Bosons at fillings 1/2, 3/2 and 10 of the lowest Landau level, with V₀ = 1, V₂ = 2 and V₄ = 0.2

Spinless bosons on the infinite plane are confined to the lowest Landau level, with ν particles per flux quantum. A pair with relative angular momentum m costs Vₘ, with V₀ = 1, V₂ = 2 and V₄ = 0.2, and all others zero. We bound e, the least energy per particle, in this projected model.

Bounds are rounded outwards: lower ones down, and upper ones (the trial states' energies) up. Gaps and percentages come from the printed numbers.

The guiding centres Rⱼ have a structure factor s = ⟨|Σⱼ exp(ik·Rⱼ)|²⟩/N ≥ 0, averaged over angles and without the mean density's peak. Write x = k² and [f] = ∫s f exp(−x/2) dx. A particle has on average aₘ = 2ν − 2(−1)ᵐ + [Lₘ] ≥ 0 partners of relative angular momentum m, with Laguerre's Lₘ(x). The statistics make aₘ = 0 for odd m. With U = L₀ + 2L₂ + 0.2L₄ = 16/5 − (24/5)x + (8/5)x² − (2/15)x³ + (1/120)x⁴, e = ½ΣVₘaₘ = 3.2ν − 3.2 + [U]/2. Since s ≥ 0, any W ≤ U has [W] ≤ [U]. A certificate is a W whose moment the constraints bound from below. Interval arithmetic proves each inequality for all x > 0.

ν = 1/2.
W = −0.561L₁ + 1.551L₂ − 0.272L₃ + 0.015L₄ − 0.063L₅ + 0.009L₇ = 0.679 − 1.533x + 0.384x²/2 + 0.527x³/6 + 0.015x⁴/24 − 0.126x⁵/120 + 0.063x⁶/720 − 0.009x⁷/5040 ≤ U

x | 0.5 | 1 | 2 | 4 | 7.7 | 10 | 15 | 21.8
U | 1.184 | −0.125 | −0.933 | 3.200 | 29.53 | 65.20 | 263 | 1160
W | −0.029 | −0.575 | −0.935 | 2.654 | 29.50 | 63.28 | 243 | 1150

So [W] = 4.906 − 1.358ν + 1.551a₂ + 0.015a₄, and e ≥ −1.6 + 2.1135 = 0.5135.

ν = 3/2.
W = −0.49L₁ + 1.52L₂ − 0.28L₃ = 0.75 − 1.71x + 0.68x²/2 + 0.28x³/6 ≤ U

x | 0.5 | 1 | 1.9 | 4 | 8.9 | 15
U | 1.184 | −0.125 | −0.950 | 3.200 | 45.51 | 263
W | −0.014 | −0.573 | −0.952 | 2.337 | 45.36 | 209

So [W] = 4.58 − 1.5ν + 1.52a₂, and e ≥ 1.6 + 1.165 = 2.765.

ν = 10.
W = −0.4L₁ + 1.5L₂ − 0.3L₃ = 0.8 − 1.7x + 0.6x²/2 + 0.3x³/6 ≤ U

x | 0.5 | 1 | 1.8 | 4 | 7 | 9.6 | 15
U | 1.184 | −0.125 | −0.946 | 3.200 | 22.28 | 57.39 | 263
W | 0.031 | −0.550 | −0.996 | 2.000 | 20.75 | 56.36 | 212

So [W] = 4.4 − 1.6ν + 1.5a₂, and e ≥ 28.8 − 5.8 = 23.

From above, a condensate with one vortex in each cell of area 2π has e = νΣU(G²) exp(−G²/2), over all reciprocal vectors. The triangular lattice's first shells, of six each, have G² = 4π/√3 times 1, 3 and 4, where U = 24.77, 1152 and 3863. The table sums all shells, unrounded, and its rectangular lattice is the best of 93 shapes tried. Laughlin's 1/p state has aₘ = 0 for m < p, so its energy is at most the largest that the constraints then allow.

State | ν = 1/2 | ν = 3/2 | ν = 10
triangular vortex lattice | 3.65 | 10.94 | 73.0
square vortex lattice | 3.53 | 10.59 | 70.6
rectangular vortex lattice, sides 1 : √10 | 2.02 | 6.06 | 40.4
Laughlin fluid | 5.46 (1/2) | – | –
domains of Laughlin's 1/2 and a vortex lattice | – | 6.96 (lattice at ν = 7/4) | –

Optimized lower bounds follow, first from the pair constraints up to a given m, and last with one group of them left out.

Constraints | ν = 1/2 | ν = 3/2 | ν = 10 | Time
m ≤ 4 | 0.37 | 2.77 | 23.7 | 0.01 s
m ≤ 5 | 0.37 | 2.77 | 23.7 | 0.02 s
m ≤ 7 | 0.51 | 3.07 | 24.8 | 0.02 s
m ≤ 11 | 0.52 | 3.08 | 24.9 | 0.03 s
m ≤ 15 | 0.52 | 3.09 | 24.9 | 0.04 s
m ≤ 19 | 0.53 | 3.09 | 24.9 | 0.06 s
m ≤ 19 without the statistics' zeros | 0 | 1.11 | 20.1 | –
m ≤ 19 without aₘ ≥ 0 | −3.21 | −1.08 | 17.0 | –

With gaps relative to the best trial energy:
At ν = 1/2, 0.53 ≤ e ≤ 2.02 (74%).
At ν = 3/2, 3.09 ≤ e ≤ 6.06 (49%).
At ν = 10, 24.9 ≤ e ≤ 40.4 (38%).

The first amplitudes at the relaxations' optima are uncertified, and 0 means under 0.0005.

m | 0 | 2 | 4 | 6
ν = 1/2: aₘ with pair constraints | 1.06 | 0 | 0.05 | 8.95
in the best trial state | 1.78 | 0.95 | 1.78 | 4.31
ν = 3/2: aₘ with pair constraints | 5.41 | 0 | 3.91 | 17.66
in the best trial state | 5.34 | 2.85 | 5.34 | 12.94
ν = 10: aₘ with pair constraints | 42.76 | 0 | 35.84 | 89.57
in the best trial state | 35.57 | 19.01 | 35.63 | 86.27